Casimir inequalities for a spin-1 Heisenberg strip with two sites, one triangle and one square per cell

Each cell n ∈ ℤ has spins aₙ and bₙ of length 1 (ħ = 1), and

H = Σₙ [aₙ·bₙ + aₙ·aₙ₊₁ + aₙ·bₙ₊₁ + bₙ·aₙ₊₂].

Bound the ground-state energy per cell, e, in exact rationals by adding angular momenta.

Bounds and percentage ranges are rounded outwards (lower ends down, upper ends up), but a fraction's decimal after ≈ is rounded to the nearest. The gap and percentages come from the printed bounds.

Averaged over n, let x = ⟨aₙ·bₙ⟩, y = ⟨aₙ·aₙ₊₁⟩, z = ⟨aₙ·bₙ₊₁⟩ and u = ⟨bₙ·aₙ₊₂⟩, so that e = x + y + z + u. A block here is two groups of spins, with one coupling inside each and one between them. The pairs in a group of total length A add up to [A(A + 1) − Σs(s + 1)]/2, and groups of lengths A ≥ B have a scalar product in [−B(A + 1), AB]. A block's lowest level is a linear inequality on the means, and a linear program combines these.

Single bonds give x ≥ −2, y ≥ −2, z ≥ −2 and u ≥ −2, so e ≥ −2 − 2 − 2 − 2 = −8.

Blocks of three spins:
- (a₁ + a₂ + b₂)² ≥ 0 puts its three pairs' sum at or above (0 − 3×2)/2, so x + y + z ≥ −3 (the last optimum had −6).
Then e = (x + y + z) + u ≥ −3 − 2 = −5. An optimal point is x = −1, y = −1, z = −1, u = −2. Such blocks of four, five or six gain nothing in x, y, z and u alone.

Bring in the uncoupled p = ⟨bₙ·aₙ₊₁⟩ and q = ⟨bₙ·bₙ₊₂⟩, which must cancel in the end:
- With b₁ + a₂ + b₃ of length 0, 1, 2 or 3, 2 a₃·(b₁ + a₂ + b₃) + b₁·a₂ + b₁·b₃ + a₂·b₃ is at least 0 − 3 = −3, −4 − 2 = −6, −6 + 0 = −6 or −8 + 3 = −5, so 2x + 2y + z + 2u + p + q ≥ −6.
- With a₂ + b₃ of length 0, 1 or 2, −b₁·(a₂ + b₃) + a₂·b₃ is at least 0 − 2 = −2, −1 − 1 = −2 or −2 + 1 = −1, so z − p − q ≥ −2.
Then e = (1/2)(2x + 2y + z + 2u + p + q) + (1/2)(z − p − q) ≥ −3 − 1 = −4. An optimal point is x = 0, y = −1, z = −3/2, u = −3/2, p = 1, q = −1/2.

All two-group blocks of up to six among seven consecutive spins (ordered a₁, b₁, a₂, …), with 12 unknowns, give e ≥ −3.7312 from 12 inequalities, a separate certificate that is not printed. The uncoupled p and q were picked with hindsight, by trying subsets of the means in this program's certificate.

From above, take products of blocks in which two groups at full length are coupled to their least total spin. The projection theorem gives the moments, and a bond between blocks has their product. Periods of 1, 2, 3 and 4 cells were searched.
- Single spins, repeated every cell: point a₁ up and b₁ down. Then x = −1, y = 1, z = −1 and u = −1, so e ≤ −2.
- Pairs: nothing lower was found.
- Up to four spins, repeated every four cells: couple a₁ + a₂ + a₄ (spin 3) with b₂ to total spin 2, pointing up, so that, for example, ⟨a₁·b₂⟩ = −4/3, ⟨aᶻ₁⟩ = 8/9 and ⟨bᶻ₂⟩ = −2/3; likewise b₁ + b₃ + b₄ with a₃, pointing down. Then x = (−2×64/81 − 2×4/3)/4 = −86/81, y = (1 + 2×16/27 + 64/81)/4 = 241/324, z = (−2×4/3 − 2×64/81)/4 = −86/81 and u = (−2×4/3 − 2×64/81)/4 = −86/81, so e ≤ −791/324 ≈ −2.4414.

Numerically, locally translation-invariant density matrices on 7 spins certify e ≥ −3.372 (0.5 s for the best cluster tried), and a matrix-product state of bond dimension 32 certifies e ≤ −3.087 (2 s). The gap between the rational bounds −3.7312 (from all two-group blocks) and −791/324 is 1.29, about 42% of |e| ≈ 3.087. By the numerical bounds, the rational lower bound's own error is 27 to 50% of that gap.

The matrix-product state has x = −0.799, y = −0.508, z = −0.496, u = −1.285, p = 0.172 and q = 0.601 (uncertified). Its excess over −4, which includes its own error, is the sum of each inequality's slack times its multiplier:

inequality | slack | multiplier | product
2x + 2y + z + 2u + p + q ≥ −6 | 1.093 | 1/2 | 0.547
z − p − q ≥ −2 | 0.731 | 1/2 | 0.366

These products, from the rounded means, add up to 0.913.